The Ising ferromagnet in a field on the square-centred square–octagon lattice, from its Lee–Yang zeros

The infinite square-centred square–octagon lattice has sites A to E in each cell (r₁,r₂). The bonds are A–B, A–C, A–D, A–E(0,−1), B–C, B–D(−1,0), B–E, C–D, C–E, D–E and their translates, where a bare letter means cell 0. Relative to all spins up, each bond of unlike spins has weight u = e^(−2βJ) = 1/2, and each down spin z = e^(−2βh) = 1/2. Bound p = lim (ln Z)/N per site.

Bounds, including that on the zeros' angle, are rounded outwards (lower ones down, upper ones up). Gaps come from the printed numbers.

By Lee and Yang all zeros lie at z = e^(iθ), so p is the mean of g(x) = ½ ln(1/4 + (1/2)x) over x = 2 − 2cos θ in [0, 4], and g's derivatives alternate in sign. The cluster expansion p = Σ bₖzᵏ gives cₖ = ⟨cos kθ⟩ = −k bₖ, and then ⟨x⟩ = 2 − 2c₁, ⟨x²⟩ = 6 − 8c₁ + 2c₂, and so on.

A cell has five sites of coordination 4, ten bonds, four triangles and five four-rings. Expanding the density of down spins on Weitz's tree of self-avoiding walks gives:
b₁ = u⁴, so c₁ = −1/16
b₂ = 2u⁶ − (5/2)u⁸, so c₂ = −11/256
b₃ = (4/5)u⁶ + (18/5)u⁸ − (68/5)u¹⁰ + (143/15)u¹², so c₃ ≈ −0.04683
b₄ = (4/5)u⁶ + (9/5)u⁸ + 2u¹⁰ − (249/5)u¹² + (442/5)u¹⁴ − (869/20)u¹⁶, so c₄ ≈ −0.05623
b₅ = (1/5)u⁴ + (12/5)u⁸ − 15u¹² − (652/5)u¹⁴ + (2518/5)u¹⁶ − 580u¹⁸ + (1097/5)u²⁰, so c₅ ≈ −0.07967
b₆ = (4/5)u⁶ − (9/5)u⁸ + (56/5)u¹⁰ − (142/5)u¹² − (348/5)u¹⁴ − (871/5)u¹⁶ + (31744/15)u¹⁸ − (22626/5)u²⁰ + (19278/5)u²² − (7109/6)u²⁴, so c₆ ≈ −0.04304
The next cₖ are about −0.0341, −0.0389, −0.0436, −0.0427, −0.0168.

For k = 0, 1, …, the moments mₖ = ⟨xᵏ⟩ begin 1, 17/8, 821/128, 219679/10240, 2465153/32768, then about 271.187. The means of (4 − x)xᵏ begin 15/8, 267/128, 43041/10240, 1733691/163840, then about 29.7355. These means, and the rules and series below, use the unrounded cₖ.

A Gauss, Radau or Lobatto rule replaces the spectrum by a few weighted nodes with the same moments up to order K, fixing none, one or both ends of x's range as nodes. The others are the roots of a polynomial that is orthogonal under the weight which vanishes at those ends. The rule integrates a Hermite interpolant of g, whose remainder has one sign, so rules with a node at 0 give lower bounds and the others upper bounds.
K = 1: Lobatto gives (15/32) g(0) + (17/32) g(4) ≈ −0.325 + 0.215, so p ≥ −0.110.
   Gauss gives g(17/8), so p ≤ 0.136.
K = 2: Radau gives (243/821) g(0) + (578/821) g(821/272) ≈ −0.2052 + 0.1988, so p ≥ −0.007.
   Radau gives (50/77) g(89/80) + (27/77) g(4) ≈ −0.0699 + 0.1422, so p ≤ 0.073.
K = 3: Lobatto gives 0.2100 g(0) + 0.5215 g(2.015) + 0.2685 g(4) ≈ −0.146 + 0.060 + 0.109, so p ≥ 0.023.
   Gauss, from the roots of 960x² − 3956x + 2249, gives 0.4766 g(0.6811) + 0.5234 g(3.440) ≈ −0.1255 + 0.1774, so p ≤ 0.052.
K = 4: Radau, from the roots of 1439360x² − 7205320x + 7217291, gives 0.1577 g(0) + 0.41367 g(1.3847) + 0.42864 g(3.6212) ≈ −0.1093 − 0.0123 + 0.1550, so p ≥ 0.033.
   Radau, from the roots of 380800x² − 1194520x + 475257, gives 0.37531 g(0.4676) + 0.41274 g(2.669) + 0.21195 g(4) ≈ −0.136 + 0.095 + 0.086, so p ≤ 0.045.

Gaps are relative to the last row's midpoint, p ≈ 0.0401, and K = 9 is skipped.
K | p ≥ | p ≤ | gap/p
5 | 0.0374 | 0.0421 | 12%
6 | 0.0389 | 0.0410 | 5.2%
7 | 0.03963 | 0.04048 | 2.1%
8 | 0.03991 | 0.04029 | 0.95%
10 | 0.040089 | 0.040163 | 0.18%
11 | 0.040113 | 0.040147 | 0.085%
These rules and 11 exact moments took 1 s. Up to K = 2 the lower rules don't beat the trivial p ≥ 0. The cluster expansion begins 1/32 + 11/2048 + 959/491520 + 18427/20971520 ≈ 0.03945. Over a range of z, until the bounds grow wide, K = 8 gives:
z | p ≥ | p ≤
1/10 | 0.006482 | 0.006483
1/4 | 0.017283 | 0.017285
1/2 | 0.03991 | 0.04029
3/4 | 0.068 | 0.081

The magnetization is M = ⟨(3/4)/(1/4 + (1/2)x)⟩. That function's derivatives have the opposite signs, so the K = 11 rules swap sides and give 0.88953 ≤ M ≤ 0.89030. The lowest node of the upper rule for p, x = 0.125, proves that zeros come within 0.356 radians of z = 1.